A moment bootstrap for the Hubbard model on the diamond lattice at n = 1

Spin-½ electrons move on an infinite three-dimensional lattice with sites A and B in each cell. Each cell's bonds, with the far end's cell offset in brackets, are A–B, B–A(1,0,0), B–A(0,1,0), B–A(0,0,1). Each site has four bonds.

  H = −Σ_bonds t T_ij + Σ_sites (U/2) q_i²,

with T_ij = Σ_σ (c†_iσ c_jσ + h.c.) and q_i = n_i − 1. Here t = 1 and U = 10. There is n = 1 electron per site, and e is the ground-state energy per site. Which families of operators raise the lower bound on e most?

Bounds on e are rounded outwards (lower ones down, upper ones up). Gaps and percentages come from the rounded bounds.

For any operators O_a, the matrix ⟨O_a† O_b⟩ is positive semidefinite. The expectation values (moments) of a ground state averaged over the symmetries of H, particle–hole included, obey this. So the least energy of all symmetric moments that do, and that have the given density, is a lower bound, which a sum of squares certifies. Sites are named by position, so B100 is site B of cell (1,0,0). The equation of motion
  [c↑(A111), H] = −[c↑(B011) + c↑(B101) + c↑(B110) + c↑(B111)] + 10(n↓(A111) − ½) c↑(A111)
suggests which O to try.

Positive density matrices on single bonds, kept throughout, give e ≥ −2.2170. At that optimum the amplitudes g = ⟨c†_i↑ c_j↑⟩ around a site have Σg² = 4 × 0.424² ≈ 0.719, above Pauli's limit ⟨n↑⟩(1 − ⟨n↑⟩) = 0.500 × 0.500 ≈ 0.250. Operators are taken from windows: those of radius 0 to 2, counted in bonds, around the sites A000 B000 A001 A010 hold 4, 14 and 38 sites. Taking as O every c_i and c†_i in the largest window gives −1.5674. That optimum has Σg² = 4 × 0.2314² ≈ 0.214. The site is empty, spin up, spin down or doubly occupied with probabilities 0.0284, 0.4716, 0.4716 and 0.0284, for which Cauchy–Schwarz allows 0.4716(√0.0284 + √0.0284)² ≈ 0.054, so no state has these moments. Adding b_iσ = (2n_i,−σ − 1)c_iσ gives −0.6620. With windows of radius 0, 1 and 2 this bound is −0.9035, −0.6703 and −0.6620.

Upper bounds come from trial states. Uncorrelated sites, filled at random so as to minimize just the on-site terms, have energy 0. A Hartree–Fock state (local spins up to 0.46, hardly any net spin) gives e ≤ −0.3882. Separate rods holding 3/4 of the bonds, in matrix-product states of bond dimension 50, give e ≤ −0.3342. A gap is the distance from a lower bound to −0.3882, relative to the energy 0.3882 gained over the uncorrelated sites.

Each round now tries every remaining family and keeps the best. One-site operators fill the window of radius 2, and the others that of radius 1, which has 13 bonds. Here a pair i, j is a bond; a triple i, j, k is any three connected sites; l is two bonds from i; S is the spin. Adjoints and all spin components are included. The 4-site ρ is the density matrix of the sites A000 B000 A001 A010. A ground state also has ⟨[H, O]⟩ = 0, which is tried for number-conserving O of low degree whose equation needs no new moments. Each entry is the rise of the rounded lower bound, in percent of the distance 0.2738 from −0.6620 to the upper bound, and 0 stands for anything under 0.05.
family | new moments at first | round 1 | round 2 | round 3 | round 4 | round 5 | round 6
{n_i, n_i², S_i, c†_i c_j} | 86 | 0 | 0 | 0 | 0 | 0 | 0
{c_i c_i, c_i c_j} | 29 | 0 | 0 | 0 | 0 | 0 | 0
q_i c_j | 39 | 13.3 | 0.3 | 0.3 | 0.4 | 0.1 | 0.2
S_i c_j | 48 | 42.5 | kept | kept | kept | kept | kept
c†_i c_j c_j | 39 | 1.5 | 0.1 | 0.1 | 0.5 | kept | kept
S_i S_j | 20 | 0 | 0 | 0 | 0 | 0 | 0
q_i q_j | 8 | 0 | 0 | 0 | 0 | 0 | 0
S_i b_j | 48 | 27.0 | 10.7 | kept | kept | kept | kept
c_i c_j c_k | 37 | 0 | 0 | 0 | 0 | 0 | 0
q_i c_l | 90 | 0.3 | 0.1 | 0.1 | 0.1 | 0.2 | kept
S_i S_l | 86 | 0 | 0 | 0 | 0 | 0 | 0
4-site ρ | 105 | 3.3 | 2.2 | 3.1 | kept | kept | kept
⟨[H, O]⟩ = 0 | 0 | 0 | 0 | 0 | 0 | 0 | 0
Most of what q_i c_j offered in round 1 is also supplied by S_i c_j.

In the ladder each row adds to those above it. The last columns are some uncertified means at one optimum. Sums and limits use their unrounded values.
added | moments | largest matrix | seconds for this solve alone | lower bound | gap | q_i² | T_ij | S_i·S_j | Σg² | its Cauchy–Schwarz limit
bonds only | 7 | 4 | <0.1 | −2.2170 | 471% | 0.235 | 1.696 | −0.574 | 0.719 | 0.180
c_i | 14 | 38 | <0.1 | −1.5674 | 304% | 0.057 | 0.926 | −0.707 | 0.214 | 0.054
b_i | 32 | 76 | <0.1 | −0.6620 | 71% | 0.096 | 0.571 | −0.452 | 0.082 | 0.087
S_i c_j | 80 | 102 | 0.1 | −0.5456 | 41% | 0.100 | 0.524 | −0.307 | 0.069 | 0.090
S_i b_j | 153 | 128 | 0.4 | −0.5163 | 33% | 0.100 | 0.508 | −0.319 | 0.064 | 0.090
4-site ρ | 251 | 128 | 0.6 | −0.5079 | 31% | 0.101 | 0.507 | −0.303 | 0.064 | 0.091
c†_i c_j c_j | 312 | 154 | 1 | −0.5065 | 30% | 0.101 | 0.505 | −0.303 | 0.064 | 0.091
q_i c_l | 488 | 214 | 2 | −0.5060 | 30% | 0.100 | 0.504 | −0.303 | 0.063 | 0.090
q_i c_j | 590 | 240 | 3 | −0.5055 | 30% | 0.100 | 0.503 | −0.303 | 0.063 | 0.090
all the others at once | 978 | 240 | 6 | −0.5042 | 30% | 0.102 | 0.506 | −0.294 | 0.064 | 0.091
A spin with four neighbours has Σ_j S_i·S_j ≥ −1.5. In the row 'b_i', a site holds a spin with probability 0.904, which allows −1.356, yet the sum is −1.806. The later rows respect this to 0.01.

From the bound −0.5055 after round 6, leaving out c_i costs 0.1265; b_i costs 0.1162; S_i c_j costs 0.0443; S_i b_j costs 0.0249; 4-site ρ costs 0.0090; q_i c_l costs 0.0007; c†_i c_j c_j costs 0.0006; q_i c_j costs 0.0005.

The gap 0.1160 of the best bound splits among the terms of H by the difference of their uncertified means:
term | coefficient per site | mean in the bound | in the best trial state | part of the gap
q_i² | 5 | 0.102 | 0.074 | −0.140
T_ij | −2 | 0.506 | 0.378 | 0.256

Result: −0.5042 ≤ e ≤ −0.3882, a gap of 30%.